Anticommuting sets for the transverse-field Ising model on an infinite decorated chain of three sites per cell

Each site has a spin ½ with Pauli matrices X, Y, Z, and a string is a product of these. H is the sum of h over all shifts of the site numbers by multiples of 3. Enclose the ground-state energy per cell, e₀, for
  (a) h = Z₁Z₂ + 2Z₁Z₅ + Z₂Z₃ + 2Z₂Z₅ + Z₂Z₆ + Z₃Z₅ − 2X₁ − 4X₂ − 4X₃
  (b) h = −2Z₁Z₂ − 2Z₁Z₅ − 2Z₂Z₃ − Z₂Z₅ − 2Z₂Z₆ − Z₃Z₅ − 3X₁ − 2X₂ − 2X₃
  (c) h = −Z₁Z₂ − Z₁Z₅ − Z₂Z₃ − Z₂Z₅ − Z₂Z₆ − Z₃Z₅ − X₁ − X₂ − 2X₃

Bounds are rounded outwards (lower ones down, upper ones up). Percentages come from the rounded numbers as printed.

(a) Giving each term its own lowest eigenvalue, e₀ ≥ −18. After averaging the state over shifts, a string and its shifts have the same mean. These terms anticommute:
  Z₁Z₂ with X₁, X₂
  Z₁Z₅ with X₁, X₅
  Z₂Z₃ with X₂, X₃
  Z₂Z₅ with X₂, X₅
  Z₂Z₆ with X₂, X₆
  Z₃Z₅ with X₃, X₅
A sum Σ aP of mutually anticommuting strings squares to Σ a², so it is at least −√(Σ a²). Splitting the terms into such groups,
  −2X₁ + 2Z₁Z₅ ≥ −√(4 + 4) = −2√2
  −4X₂ + 2Z₂Z₅ ≥ −√(16 + 4) = −2√5
  −4X₃ + Z₂Z₃ ≥ −√(16 + 1) = −√17
  Z₁Z₂ + Z₃Z₅ + Z₂Z₆ ≥ −3 (term by term)
and e₀ ≥ −3 − 2√2 − 2√5 − √17 ≥ −14.4237.

Putting a = ⟨P⟩ gives Σ⟨P⟩² ≤ 1 on any such set. These inequalities can be added with weights, even where the sets overlap. The weighted sets
  3 × {Z₁Z₂, X₁}
  3 × {Z₂Z₃, X₃}
  2 × {Z₁Z₅, X₁}
  4 × {Z₁Z₅, X₅}
  6 × {Z₂Z₅, X₂}
  3 × {Z₃Z₅, X₃}
  3 × {Z₂Z₆, X₆}
add up to 3⟨Z₁Z₂⟩² + 6⟨Z₁Z₅⟩² + 3⟨Z₂Z₃⟩² + 6⟨Z₂Z₅⟩² + 3⟨Z₂Z₆⟩² + 3⟨Z₃Z₅⟩² + 5⟨X₁⟩² + 10⟨X₂⟩² + 9⟨X₃⟩² ≤ 24. By Cauchy–Schwarz, with each squared coupling divided by its coefficient in that sum,
  ⟨h⟩² ≤ 24·(1/3 + 4/6 + 1/3 + 4/6 + 1/3 + 1/3 + 4/5 + 16/10 + 16/9) = 2464/15,
so e₀ ≥ −12.8167.

For an upper bound, take the state (unnormalized, with Z = 1 on ↑), repeated every three sites:
  4|↑↑↑⟩ + 6|↑↑↓⟩ + 4|↑↓↑⟩ + 5|↑↓↓⟩ + 5|↓↑↑⟩ + 4|↓↑↓⟩ + 6|↓↓↑⟩ + 4|↓↓↓⟩ on sites 1, 3 and 5, with ⟨X₁⟩ = ⟨X₅⟩ = 88/93, ⟨Z₁⟩ = ⟨Z₃⟩ = ⟨Z₅⟩ = 0, ⟨X₃⟩ = 92/93, ⟨Z₁Z₅⟩ = −29/93, ⟨Z₃Z₅⟩ = −11/93
A term's mean is the product of its parts' means in the blocks. This gives ⟨h⟩ = 2·(−29/93) − 11/93 − 2·(88/93) − 4·(88/93) − 4·(92/93) = −965/93 ≤ −10.3763.

Hence −12.8167 ≤ e₀ ≤ −10.3763, a gap of 24% of the trial energy's depth below the spectrum's mean (at 0). A ring of 12 sites gives −10.710 (uncertified).

(b) Term by term, e₀ ≥ −17. Grouping the terms,
  −3X₁ − 2Z₁Z₂ ≥ −√(9 + 4) = −√13
  −2X₂ − 2Z₂Z₃ ≥ −√(4 + 4) = −2√2
  −2X₆ − 2Z₂Z₆ ≥ −√(4 + 4) = −2√2
  −2Z₁Z₅ − Z₂Z₅ − Z₃Z₅ ≥ −4 (term by term)
and e₀ ≥ −4 − 4√2 − √13 ≥ −13.2625.

The weighted sets
  2 × {Z₁Z₂, X₁}
  2 × {Z₂Z₃, X₃}
  2 × {Z₁Z₅, X₁}
  1 × {Z₂Z₅, X₂}
  1 × {Z₃Z₅, X₃}
  2 × {Z₂Z₆, X₂}
add up to 2⟨Z₁Z₂⟩² + 2⟨Z₁Z₅⟩² + 2⟨Z₂Z₃⟩² + ⟨Z₂Z₅⟩² + 2⟨Z₂Z₆⟩² + ⟨Z₃Z₅⟩² + 4⟨X₁⟩² + 3⟨X₂⟩² + 3⟨X₃⟩² ≤ 10. By Cauchy–Schwarz,
  ⟨h⟩² ≤ 10·(4/2 + 4/2 + 4/2 + 1 + 4/2 + 1 + 9/4 + 4/3 + 4/3) = 895/6,
so e₀ ≥ −12.2134.

For an upper bound, take these blocks side by side, repeated every three sites:
  3|↑⟩ + |↓⟩ on site 1, with ⟨X₁⟩ = 3/5, ⟨Z₁⟩ = 4/5
  7|↑⟩ + |↓⟩ on site 2, with ⟨X₂⟩ = 7/25, ⟨Z₂⟩ = 24/25
  5|↑⟩ + |↓⟩ on site 3, with ⟨X₃⟩ = 5/13, ⟨Z₃⟩ = 12/13
This gives ⟨h⟩ = −2·(4/5)·(24/25) − 2·(4/5)·(24/25) − 2·(24/25)·(12/13) − (24/25)·(24/25) − 2·(24/25)·(12/13) − (12/13)·(24/25) − 3·(3/5) − 2·(7/25) − 2·(5/13) = −11.5536.

Hence −12.2134 ≤ e₀ ≤ −11.5536, a gap of 5.7% of the trial energy's depth below the spectrum's mean (at 0). A ring of 12 sites gives −11.595.

(c) Term by term, e₀ ≥ −10. Grouping the terms,
  −X₁ − Z₁Z₂ ≥ −√(1 + 1) = −√2
  −X₂ − Z₂Z₃ ≥ −√(1 + 1) = −√2
  −2X₃ − Z₃Z₅ ≥ −√(4 + 1) = −√5
  −Z₁Z₅ − Z₂Z₅ − Z₂Z₆ ≥ −3 (term by term)
and e₀ ≥ −3 − 2√2 − √5 ≥ −8.0645.

The weighted sets
  2 × {Z₁Z₂, X₁}
  2 × {Z₂Z₃, X₃}
  1 × {Z₁Z₅, X₁}
  1 × {Z₁Z₅, X₅}
  2 × {Z₂Z₅, X₂}
  2 × {Z₃Z₅, X₃}
  2 × {Z₂Z₆, X₆}
add up to 2⟨Z₁Z₂⟩² + 2⟨Z₁Z₅⟩² + 2⟨Z₂Z₃⟩² + 2⟨Z₂Z₅⟩² + 2⟨Z₂Z₆⟩² + 2⟨Z₃Z₅⟩² + 3⟨X₁⟩² + 3⟨X₂⟩² + 6⟨X₃⟩² ≤ 12. By Cauchy–Schwarz,
  ⟨h⟩² ≤ 12·(1/2 + 1/2 + 1/2 + 1/2 + 1/2 + 1/2 + 1/3 + 1/3 + 4/6) = 52,
so e₀ ≥ −2√13 ≥ −7.2112.

For an upper bound, take these blocks side by side, repeated every three sites:
  4|↑⟩ + |↓⟩ on site 1, with ⟨X₁⟩ = 8/17, ⟨Z₁⟩ = 15/17
  7|↑⟩ + |↓⟩ on site 2, with ⟨X₂⟩ = 7/25, ⟨Z₂⟩ = 24/25
  3|↑⟩ + |↓⟩ on site 3, with ⟨X₃⟩ = 3/5, ⟨Z₃⟩ = 4/5
This gives ⟨h⟩ = −(15/17)·(24/25) − (15/17)·(24/25) − (24/25)·(4/5) − (24/25)·(24/25) − (24/25)·(4/5) − (4/5)·(24/25) − 8/17 − 7/25 − 2·(3/5) ≤ −6.8703.

Hence −7.2112 ≤ e₀ ≤ −6.8703, a gap of 5.0% of the trial energy's depth below the spectrum's mean (at 0). A ring of 12 sites gives −6.923.